Four electrons in a lattice of five wells, in one dimension

Four electrons (ħ = m = 1) move in the continuum between hard walls at x = ±10, in the potential v(x) = −0.5 cos(πx/2). They have the softened Coulomb repulsion w(r) = 0.5/√(r² + 0.25). E is the lowest singlet, and E′ the lowest triplet.

Bounds, including those on w, one-electron levels and Onsager's cost, are rounded outwards (lower ones down, upper ones up). Gaps come from the printed numbers.

The lowest one-electron levels are:
orbital | free wavenumber | energy to first order in v | certified at least
1 | (1/20)π | 0.012 + 0 | −0.086
2 | (1/10)π | 0.049 + 0 | −0.060
3 | (3/20)π | 0.111 + 0 | −0.022
4 | (1/5)π | 0.197 + 0 | 0.017
5 | (1/4)π | 0.308 − 0.250 | 0.035
Dropping w gives E ≥ −2 × 0.086 − 2 × 0.060 = −0.292, and w ≥ w(20) ≥ 0.024 for each of six pairs raises that to −0.148.

Onsager: w is positive definite, so the four electrons with countercharges 0.5, 0.6, 0.6 and 0.5 at −8, −3.5, 3.5 and 8 have energy ≥ 0, self-terms included. In place of their repulsion, v gains 0.5w(|x + 8|) + 0.6w(|x + 3.5|) + 0.6w(|x − 3.5|) + 0.5w(|x − 8|), at a cost of ½(4 + 0.5² + 0.6² + 0.6² + 0.5²)w(0) + 0.6w(4.5) + 0.36w(7) + 0.6w(11.5) + 0.25w(16) ≤ 2.736. The new levels give E ≥ 2 × 0.200 + 2 × 0.396 − 2.736 = −1.544, worse than dropping w.

A preliminary trial state gives E ≤ 0.33. Bazley's inequality w ≥ P[P(w + c)⁻¹P]⁻¹P − c holds for any projection P and shift c > 0. If P keeps the orbital products with energy under the cutoff 0.33 + 6c, all others stay at or above 0.33, and a finite matrix gives the bound. Projected singly, the pairs in the orbitals (1,1,2,2), even or odd under exchange, would trade means for harmonic means:
pair | number | ⟨w⟩ | 1/⟨1/(w + 0.05)⟩ − 0.05
(1,1) even | 1 | 0.247 | 0.137
(1,2) odd | 3 | 0.190 − 0.111 ≈ 0.079 | 0.069
(1,2) even | 1 | 0.190 + 0.111 ≈ 0.301 | 0.173
(2,2) even | 1 | 0.226 | 0.101
First order is about −0.292 + 0.247 + 3 × 0.079 + 0.301 + 0.226 ≈ 0.719. The cutoff 0.63 keeps 111 singlets and gives 0.311. The best trial state's main configurations in the first eight orbitals have these uncertified weights.
orbitals | energy | in that matrix's lowest state | in the best trial state
(1,1,2,2) | −2 × 0.086 − 2 × 0.060 = −0.292 | 0.2097 | 0.1979
(1,1,2,4) | −2 × 0.086 − 0.060 + 0.017 = −0.215 | 0.1529 | 0.1446
(1,2,2,3) | −0.086 − 2 × 0.060 − 0.022 = −0.228 | 0.1221 | 0.1231
(1,2,4,5) | −0.086 − 0.060 + 0.017 + 0.035 = −0.094 | 0.0689 | 0.0750
(1,2,3,4) | −0.086 − 0.060 − 0.022 + 0.017 = −0.151 | 0.0594 | 0.0658
(1,2,2,5) | −0.086 − 2 × 0.060 + 0.035 = −0.171 | 0.0583 | 0.0617
(1,1,3,5) | −2 × 0.086 − 0.022 + 0.035 = −0.159 | 0.0605 | 0.0564
all others | – | 0.2682 | 0.2755

Rayleigh–Ritz gives upper bounds, and gaps are relative to w's effect, 0.611.
c | cutoff | states | lower | upper | gap | time
0.05 | 0.63 | 111 | 0.311 | 0.322 | 1.8% | 50 ms
0.15 | 1.23 | 276 | 0.3160 | 0.3193 | 0.54% | 90 ms
0.3 | 2.13 | 707 | 0.31771 | 0.31860 | 0.15% | 0.28 s
So 0.31771 ≤ E ≤ 0.31860. The trial state has ⟨Σw⟩ ≈ 0.485 and largest natural occupations 1.426, 1.285, 0.695, 0.537.

The same method encloses the other states.
state | bound without w | main orbitals and weight | lower | upper | minus E
lowest triplet | −0.254 | (1,1,2,3), 23% | 0.32325 | 0.32405 | [0.00465, 0.00634]
lowest quintet | −0.151 | (1,2,3,4), 75% | 0.333718 | 0.333802 | [0.015118, 0.016092]
The ratio of the quintet's excitation energy to the triplet's lies in [2.3, 3.5].

Other repulsions give:
w | E | E′ − E
0.05/√(r² + 0.25) | [−0.19917, −0.19853] | [0.02727, 0.02839]
0.125/√(r² + 0.25) | [−0.0872, −0.0856] | [0.0168, 0.0196]
0.25/√(r² + 0.25) | [0.0627, 0.0645] | [0.0092, 0.0123]
0.75/√(r² + 0.25) | [0.55480, 0.55564] | [0.00236, 0.00430]